A strict-correlation bound on the ground state of two electrons hopping on 8 sites of a square lattice

A finite lattice model has two spin-½ electrons, at most two per site. The sites are A (2,0), B (2,1), C (0,2), D (1,2), E (2,2), F (3,2), G (3,3), H (3,4):

      A
      B
  C D E F
        G
        H

The screened pair energy 200 exp(−r/3)/r is rounded to w = 143, 88, 51, 42, 28, 25, 22, 17, 12 at squared distances r² = 1, 2, 4, 5, 8, 9, 10, 13, 17. A pair on one site has w = 290. A trap 43r² around E gives the rounded site energies v = A 172, B 43, C 172, D 43, E 0, F 43, G 86, H 215. With n_i counting the particles on site i, the Hamiltonian is Ĥ = T + Σ v_i n_i + W, where W is the total repulsion and T hops with amplitude −t = −15 along the bonds AB, BE, CD, DE, EF, FG, GH. E₀ is its lowest eigenvalue.

Bounds are rounded outwards (lower ones down, upper ones up). Gaps come from the printed numbers.

The pair energies are
    A   B   C   D   E   F   G   H
A 290 143  28  42  51  42  22  12
B     290  42  88 143  88  42  22
C         290 143  51  25  22  17
D             290 143  51  42  28
E                 290 143  88  42
F                     290 143  51
G                         290 143
H                             290

Upper bounds. Without hopping, the best configuration (list of occupied sites) is DF, with repulsion 51 and site energy 86, so E₀ ≤ 137. A trial vector from diagonalizing 64 states of least |S_z| gives E₀ ≤ 119.10, with ⟨n⟩ = A 0.0009, B 0.05, C 0.02, D 0.81, E 0.21, F 0.76, G 0.15, H 0.002. Gaps are relative to the 17.90 that hopping gains.

Lower bounds. For any potential u, Ĥ = (T + Σ (v_i + u_i) n_i) + (W − Σ u_i n_i). The first part describes free fermions, and is at least the sum of its lowest filled levels, which are rounded down here. The second is classical, and is at least its minimum over the 36 configurations.
1. Take u = 0. The filled levels sum to −2·12.52 = −25.04. The classical minimum is 12, at AH. So E₀ ≥ −13.04 (gap 738%).
2. Take u = −v, which leaves bare hopping. The filled levels sum to −2·30.43 = −60.86. The classical minimum is 51 + 86 = 137, at DF. So E₀ ≥ 76.14 (gap 240%).
3. Take the mean field of the trial occupations, Σ_{j≠i} w_ij ⟨n_j⟩ + 145⟨n_i⟩, rounded and shifted: u = (0, 95, 66, 112, 188, 120, 98, 5). The filled levels sum to 2·127.79 = 255.58. The classical minimum is 51 − 254 = −203, at CE. So E₀ ≥ 52.58 (gap 372%).
4. Maximize over u, which is Kohn–Sham theory with the strictly correlated functional, and round: u = (9, 101, 9, 78, 153, 84, 46, 0). The filled levels sum to 2·106.45 = 212.90. The classical minimum is 51 − 162 = −111, at AE (tied with BE, CE, DF, EG and EH). So E₀ ≥ 101.90 (gap 96%).

Before u is rounded, mixtures of the free ground states and of the classical minima share one density, A 0.003, B 0.07, C 0.03, D 0.64, E 0.36, F 0.64, G 0.26, H 0.005 (uncertified; rounding makes them total 2.01). The determinant of the filled levels is itself a trial state, with energy at most 180.6, which is worse than not hopping at all. The gap of 17.20 has two sources: the trial vector lies 9.39 above step 4's sum of levels and 7.81 above its classical minimum. Eight of the vector's likeliest configurations are
configuration | repulsion W | Σu | W − Σu above its minimum | probability
DF | 51 | 162 | 0 | 0.643
DG | 42 | 124 | 29 | 0.097
EF | 143 | 237 | 17 | 0.084
DE | 143 | 231 | 23 | 0.060
EG | 88 | 199 | 0 | 0.043
BF | 88 | 185 | 14 | 0.018
CF | 25 | 93 | 43 | 0.012
BG | 42 | 147 | 6 | 0.011

Changing the hopping, with u optimized anew and each gap relative to that hopping's gain:
t | E₀ ≥, with u = 0 | E₀ ≥, best u | E₀ ≤ | gap
3 | 10.7 | 134.76 | 136.29 | 215%
8 | 3.7 | 123.83 | 131.88 | 157%
15 | −13.1 | 101.90 | 119.10 | 96%
30 | −61.0 | 47.05 | 74.29 | 43%
80 | −247.9 | −150.60 | −113.18 | 15%
300 | −1126.1 | −1040.55 | −994.77 | 4.0%